Three protons and three neutrons in the 0d5/2 shell with a Gaussian force: bounds on the lowest I = 3, T = 0 level

Three protons and three neutrons occupy one j = 5/2 orbit, a finite basis of 12 states, as in the simplest model of ²²Na on a ¹⁶O core. In MeV,
H = −2 n₀ − 1.01 n₁ − 0.4 n₂ − 0.68 n₃ − 0.18 n₄ − 1.28 n₅,
where n_J counts the pairs of angular momentum J = 0, …, 5 (isospin 1 for even J, 0 for odd). The pair energies come, scaled and rounded, from an attraction ∝ exp(−r²/μ²) in even partial waves, and a repulsion half as strong in odd ones, with μ = 0.5 in units of the oscillator length. Bound E, the lowest of the five levels with total spin I = 3 and isospin T = 0.

Bounds are rounded outwards (lower ones down, upper ones up), and the certificate's collected terms down. Gaps and percentages come from the printed numbers.

⟨H⟩ depends only on the mean n_J ≥ 0, so minimizing it under any conditions that every state obeys bounds E from below. There are 6·5/2 = 15 pairs, so E ≥ 15·(−2) = −30. Written as a sum over pairs, T² fixes Y = n₀ + n₂ + n₄ at T(T + 1)/2 + 3·6·4/8 = 9. Likewise I² fixes X = 2 n₁ + 6 n₂ + 12 n₃ + 20 n₄ + 30 n₅ at I(I + 1) + 6·4·j(j + 1) = 12 + 210 = 222. These sum rules give −21.86, at n₀ = 69/10, n₄ = 21/10 and n₅ = 6.

The square of the rank-k multipole operator (k = 2, …, 5) can't be negative. Recoupled into pairs, it is G_k = 6 + 2 Σ R_k(J) n_J ≥ 0, with R_k(J) = −6(−1)^J{5/2 5/2 J; 5/2 5/2 k} (a 6j symbol). The isovector one (k ≥ 1) is G′_k = 18 + 2 (Σ_(J even) − 3 Σ_(J odd)) R_k(J) n_J ≥ 0. The SO(5) quasi-spin Casimir gives n₀ = [(6 − v)(12 − v)/4 + t(t + 1)]/6 at seniority v and reduced isospin t. State counting allows (v, t) = (2, 0), (4, 1) and (6, 0), with n₀ = 5/3, 1 and 0, so n₀ ≤ 5/3.

Of these 10 inequalities the minimum violates five. Each step imposes the violated one that raises the bound most. Only the closest runners-up are named, and bounds come from the unrounded minima.
1. Imposing n₀ ≤ 5/3 gives E ≥ −13.93, at n₀ = 5/3, n₁ = 1/14, n₂ = 22/3 and n₅ = 83/14. In its place, G₅ (which was −7.9) would give −16.53, G′₁ (which was −21) would give −17.26 and G₃ (which was −8.3) would give −18.38.
2. G′₁ = 18 − (70 n₀ − 186 n₁ + 46 n₂ − 66 n₃ − 10 n₄ + 150 n₅)/35 is −20 there. Imposing G′₁ ≥ 0 gives E ≥ −12.82, at n₀ = 5/3, n₁ ≈ 1.634, n₂ = 101/24, n₄ = 25/8 and n₅ ≈ 4.366. In its place, G₅ (which was −2.4) would give −13.30.
Now all 10 hold. For a certificate, subtract the conditions with rounded multipliers, collect terms, and give all 15 pairs the lowest coefficient:
H ≥ H − 1.506 (5/3 − n₀) − 0.05547 G′₁ − 0.9402 (Y − 9) − 0.009375 (X − 222)
≥ 7.0345 − 1.3233 n₀ − 1.3236 n₁ − 1.3236 n₂ − 0.8972 n₃ − 1.3236 n₄ − 1.3236 n₅
≥ 7.0345 − 15·1.3236 ≥ −12.82.
Leaving out one group at a time, the linear program falls to −14.25 without seniority and to −13.30 without the G′_k, and can spare the even-rank G_k or the odd-rank G_k.

Trial states in this sector bound E from above. One of greatest G₂, with n_J ≈ 1.00, 1.52, 4.14, 0.98, 3.86, 3.50, gives E ≤ −11.03. The best I = 3, T = 0 vector in 33 determinants (30 ms), with n_J ≈ 1.57, 1.10, 3.21, 1.71, 4.22, 3.18, gives E ≤ −11.53. The best vector's excess of 1.29 MeV over −12.82 comes from the certificate's terms (multiplier times value in the unrounded state), led by 0.4264·1.71 for n₃ (57%), 0.05547·7.29 for G′₁ (31%) and 1.506·0.101 for (5/3 − n₀) (12%).

For O of the form a†a†a† (T1) or a†a†a (T2), the three-body terms of O†O + OO† ≥ 0 cancel, which leaves 25 matrix conditions on the n_J, of size ≤ 6. Step 2 violates 13, above all T2 at rank 3/2 and isospin 3/2. That one implies 36 n₀ + 49 n₁ + 16 n₂ + 133 n₃ + 44 n₄ − 124 n₅ ≥ 0, where step 2 has −196, and this cut alone gives −12.25. With all 25, a minimum (uncertified) has n_J ≈ 1.67, 1.60, 3.15, 0.87, 4.18, 3.53.
conditions | E ≥ | gap | time
sum rules | −21.86 | 541% | <1 ms
linear program | −12.82 | 68% | 1 ms
+ T1 | −12.08 | 29% | 20 ms
+ T2 | −12.08 | 29% | 40 ms
Gaps to the upper bound are shares of the 1.91 MeV of binding below −9.62, the mean energy of all T = 0 states. So −12.08 ≤ E ≤ −11.53 MeV, with the lower bound from the T1 row, whose own certificate isn't printed.

For 6 nucleons and I = 3, each isospin has its own value of Y, and so its own two lower bounds and upper bound:
T | levels | linear program | + T1, T2 | E ≤
0 | 5 | −12.82 | −12.08 | −11.53
1 | 3 | −10.38 | −9.78 | −9.34
2 | 1 | −8.29 | −7.84 | −7.59
This proves that T = 0 lies lowest, by at least 1.75 MeV.